Where Temple's bound loses for ¹Σg⁺, ³Σu⁺ and ¹Σu⁺ in BeH₆⁸⁺ (line, R = 1.5 bohr)

Two electrons move in the continuum around fixed nuclei: H(1), H(2), H(3), Be, H(4), H(5) and H(6) lie on a line in that order, with spacing R, where R = 1.5. In atomic units Ĥ = h₁ + h₂ + 1/r₁₂, with h = −∇²/2 − 1/r_H(1) − 1/r_H(2) − 1/r_H(3) − 4/r_Be − 1/r_H(4) − 1/r_H(5) − 1/r_H(6). Energies omit the nuclear repulsion, 4·1/1.5 + 2·4/1.5 + 3·1/3 + 2·4/3 + 2·1/4.5 + 2·4/4.5 + 3·1/6 + 2·1/7.5 + 1/9 ≈ 14.767. The point group is D∞h, of whose rotations about the z axis only multiples of 45° are used to sort the states. In each of the sectors ¹Σg⁺ (totally symmetric), ³Σu⁺ (transforming like z) and ¹Σu⁺, the levels are E₀ ≤ E₁ ≤ …, with each multiplet counted once. How is a trial function's residual spread over kinetic energy, and what does weighting it gain?

Bounds are rounded outwards (lower ones and ρ down, upper ones up), and gaps and percentages come from the printed numbers. Gaps, w and w·m are rounded up, and shares of ‖r‖² down.

Certified lower bounds on the levels of h include −10.480 (1σg), −4.849 (1σu), −4.592 (2σg), −3.587 (3σg), −3.552 (2σu) and −2.757 (3σu). Their sums bound the levels of Ĥ, as the repulsion is positive. Bazley's projection, 1/r₁₂ ≥ (Q r₁₂ Q)⁻¹ with Q spanned by the pairs of 47 orbitals, restores part of it:

sector | some low configurations without repulsion | Bazley's E₀ ≥ | Bazley's E₁ ≥
¹Σg⁺ | (1σg)² −20.960, 1σg 2σg −15.072, 1σg 3σg −14.067 | −18.823 | −14.304
³Σu⁺ | 1σg 1σu −15.329, 1σg 2σu −14.032, 1σg 3σu −13.237 | −14.532 | −13.577
¹Σu⁺ | 1σg 1σu −15.329, 1σg 2σu −14.032, 1σg 3σu −13.237 | −14.481 | −13.553

For a normalized ψ of K symmetrized correlated Gaussians, λ = ⟨Ĥ⟩ is an upper bound and r = (Ĥ − λ)ψ is the residual. If λ < ρ ≤ E₁, then (Ĥ − E₀)(Ĥ − ρ) ≥ 0, which gives Temple's E₀ ≥ λ − ‖r‖²/(ρ − λ). Even with half its kinetic energy, h is certified to stay above −24. So with T the electrons' kinetic energy and any s > 0, Ĥ + c ≥ (T + s)/2 for c = 48 + s/2. Dividing the product by Ĥ + c discounts the residual's short wavelengths, and gives the weighted bound E₀ ≥ λ − μ(ρ + c)/(ρ − λ) for a certified μ ≥ 2⟨r|(T + s)⁻¹|r⟩. Both norms are rounded up far enough to cover the rounding of λ.

Both norms come from m(t) = ⟨r|exp(−tT)|r⟩, in which kinetic energies above about 1/t are damped: ‖r‖² = m(0), and μ must be at least 2∫exp(−st)m(t)dt over t > 0. That integrand is convex, so trapezoids overestimate it, and any μ ≥ Σ w·m will do. The weight w is exp(−st) times the lengths of the intervals beside t, with 2/s for the unbounded one. Each sector's first table has m for several bases, and that sum for the largest, all rounded up. Its second compares some smaller bases' gaps with their error, estimated by the height δ of their λ above the best one.

¹Σg⁺ has ρ = −14.304, s = 10 and c = 53:

t | m, K = 8 | m, K = 32 | m, K = 128 | w | w·m
0 | 39.5 | 5.61 | 1.11 | 5.00×10⁻⁸ | 5.55×10⁻⁸
5×10⁻⁸ | not computed | not computed | 0.314 | 2.00×10⁻⁷ | 6.28×10⁻⁸
2×10⁻⁷ | not computed | not computed | 0.0847 | 9.50×10⁻⁷ | 8.05×10⁻⁸
1×10⁻⁶ | not computed | not computed | 0.0105 | 4.80×10⁻⁶ | 5.04×10⁻⁸
5×10⁻⁶ | not computed | 0.568 | 0.00200 | 1.90×10⁻⁵ | 3.80×10⁻⁸
2×10⁻⁵ | 21.4 | 0.195 | 0.000598 | 9.50×10⁻⁵ | 5.69×10⁻⁸
0.0001 | 9.27 | 0.0546 | 0.000158 | 0.000480 | 7.59×10⁻⁸
0.0005 | 2.10 | 0.0149 | 4.20×10⁻⁵ | 0.00190 | 7.98×10⁻⁸
0.002 | 0.618 | 0.00437 | 1.21×10⁻⁵ | 0.00932 | 1.13×10⁻⁷
0.01 | 0.105 | 0.000861 | 2.29×10⁻⁶ | 0.0435 | 9.97×10⁻⁸
0.05 | 0.0164 | 0.000114 | 2.85×10⁻⁷ | 0.116 | 3.31×10⁻⁸
0.2 | 0.00262 | 1.32×10⁻⁵ | 2.70×10⁻⁸ | 0.0474 | 1.28×10⁻⁹

The sum is at most 7.47×10⁻⁷. With μ = 7.47×10⁻⁷ and λ = −18.54797748 the gap is 7.47×10⁻⁷·38.696/4.24397748 ≤ 0.00000682, against Temple's 1.11/4.24397748 ≤ 0.262. So E₀ ∈ [−18.54798430, −18.54797748].

K | λ | δ | ‖r‖² | μ | Temple gap/δ | weighted gap/δ
1 | −17.145 | 1.40 | 135 | 2.50 | 34 | 24
2 | −18.209 | 0.339 | 119 | 0.710 | 90 | 21
4 | −18.458 | 0.0900 | 83.2 | 0.199 | 223 | 21
16 | −18.5469 | 0.00108 | 13.5 | 0.00271 | 2946 | 23

³Σu⁺ has ρ = −13.577, s = 10 and c = 53:

t | m, K = 8 | m, K = 32 | m, K = 128 | w | w·m
0 | 28.6 | 8.19 | 1.45 | 1.00×10⁻⁶ | 1.45×10⁻⁶
1×10⁻⁶ | not computed | not computed | 0.152 | 5.00×10⁻⁶ | 7.60×10⁻⁷
5×10⁻⁶ | not computed | not computed | 0.0584 | 1.90×10⁻⁵ | 1.11×10⁻⁶
2×10⁻⁵ | not computed | 1.32 | 0.0234 | 9.50×10⁻⁵ | 2.23×10⁻⁶
0.0001 | 9.42 | 0.451 | 0.00655 | 0.000480 | 3.15×10⁻⁶
0.0005 | 2.65 | 0.155 | 0.00174 | 0.00190 | 3.31×10⁻⁶
0.002 | 1.07 | 0.0535 | 0.000519 | 0.00932 | 4.84×10⁻⁶
0.01 | 0.388 | 0.0140 | 0.000105 | 0.0435 | 4.57×10⁻⁶
0.05 | 0.0791 | 0.00282 | 1.60×10⁻⁵ | 0.116 | 1.86×10⁻⁶
0.2 | 0.0146 | 0.000387 | 1.70×10⁻⁶ | 0.0474 | 8.06×10⁻⁸

The sum is at most 2.34×10⁻⁵. With μ = 2.34×10⁻⁵ and λ = −14.48940 the gap is 2.34×10⁻⁵·39.423/0.91240 ≤ 0.00102, against Temple's 1.45/0.91240 ≤ 1.59. So E₀ ∈ [−14.49042, −14.48940].

K | λ | δ | ‖r‖² | μ | Temple gap/δ | weighted gap/δ
2 | −14.141 | 0.348 | 73.1 | 0.561 | 372 | 113
4 | −14.360 | 0.129 | 52.3 | 0.186 | 518 | 73
8 | −14.454 | 0.0354 | 28.6 | 0.0491 | 921 | 62

¹Σu⁺ has ρ = −13.553, s = 10 and c = 53:

t | m, K = 8 | m, K = 32 | m, K = 128 | w | w·m
0 | 35.0 | 7.58 | 1.40 | 1.00×10⁻⁶ | 1.40×10⁻⁶
1×10⁻⁶ | not computed | not computed | 0.141 | 5.00×10⁻⁶ | 7.05×10⁻⁷
5×10⁻⁶ | not computed | not computed | 0.0558 | 1.90×10⁻⁵ | 1.07×10⁻⁶
2×10⁻⁵ | not computed | 1.38 | 0.0221 | 9.50×10⁻⁵ | 2.10×10⁻⁶
0.0001 | 14.5 | 0.701 | 0.00617 | 0.000480 | 2.97×10⁻⁶
0.0005 | 4.49 | 0.271 | 0.00167 | 0.00190 | 3.18×10⁻⁶
0.002 | 1.35 | 0.0817 | 0.000524 | 0.00932 | 4.89×10⁻⁶
0.01 | 0.462 | 0.0182 | 0.000128 | 0.0435 | 5.57×10⁻⁶
0.05 | 0.0935 | 0.00344 | 2.22×10⁻⁵ | 0.116 | 2.58×10⁻⁶
0.2 | 0.0162 | 0.000556 | 2.77×10⁻⁶ | 0.0474 | 1.32×10⁻⁷

The sum is at most 2.46×10⁻⁵. With μ = 2.46×10⁻⁵ and λ = −14.42969 the gap is 2.46×10⁻⁵·39.447/0.87669 ≤ 0.00111, against Temple's 1.40/0.87669 ≤ 1.60. So E₀ ∈ [−14.43080, −14.42969].

K | λ | δ | ‖r‖² | μ | Temple gap/δ | weighted gap/δ
2 | −14.093 | 0.337 | 74.1 | 0.553 | 407 | 120
4 | −14.296 | 0.134 | 52.3 | 0.159 | 525 | 63
8 | −14.392 | 0.0377 | 35.0 | 0.0633 | 1107 | 79

At most 2.72 m(t) of ‖r‖² can lie at kinetic energies T < 1/t, so the rest lies higher. That share is shown for the largest basis, using a lower bound on its ‖r‖². The table also gives the factors by which the error and the two norms fall as K grows, and the enclosure's width relative to the ionization energy (the ion's ground energy, from a separate trial function, less this level's upper bound: −10.445 + 18.547 = 8.102 for ¹Σg⁺, −10.445 + 14.489 = 4.044 for ³Σu⁺, −10.445 + 14.429 = 3.984 for ¹Σu⁺).

sector | share of ‖r‖² | K | δ falls by | μ by | ‖r‖² by | width | seconds for the largest basis
¹Σg⁺ | 1 − 2.72·0.0847/1.10 ≥ 79% at T > 5000000 | 2 → 16 | 314 | 262 | 8.8 | 0.000084% | 43
³Σu⁺ | 1 − 2.72·0.152/1.44 ≥ 71% at T > 1000000 | 2 → 8 | 9.8 | 11 | 2.6 | 0.025% | 38
¹Σu⁺ | 1 − 2.72·0.141/1.39 ≥ 72% at T > 1000000 | 2 → 8 | 8.9 | 8.7 | 2.1 | 0.028% | 41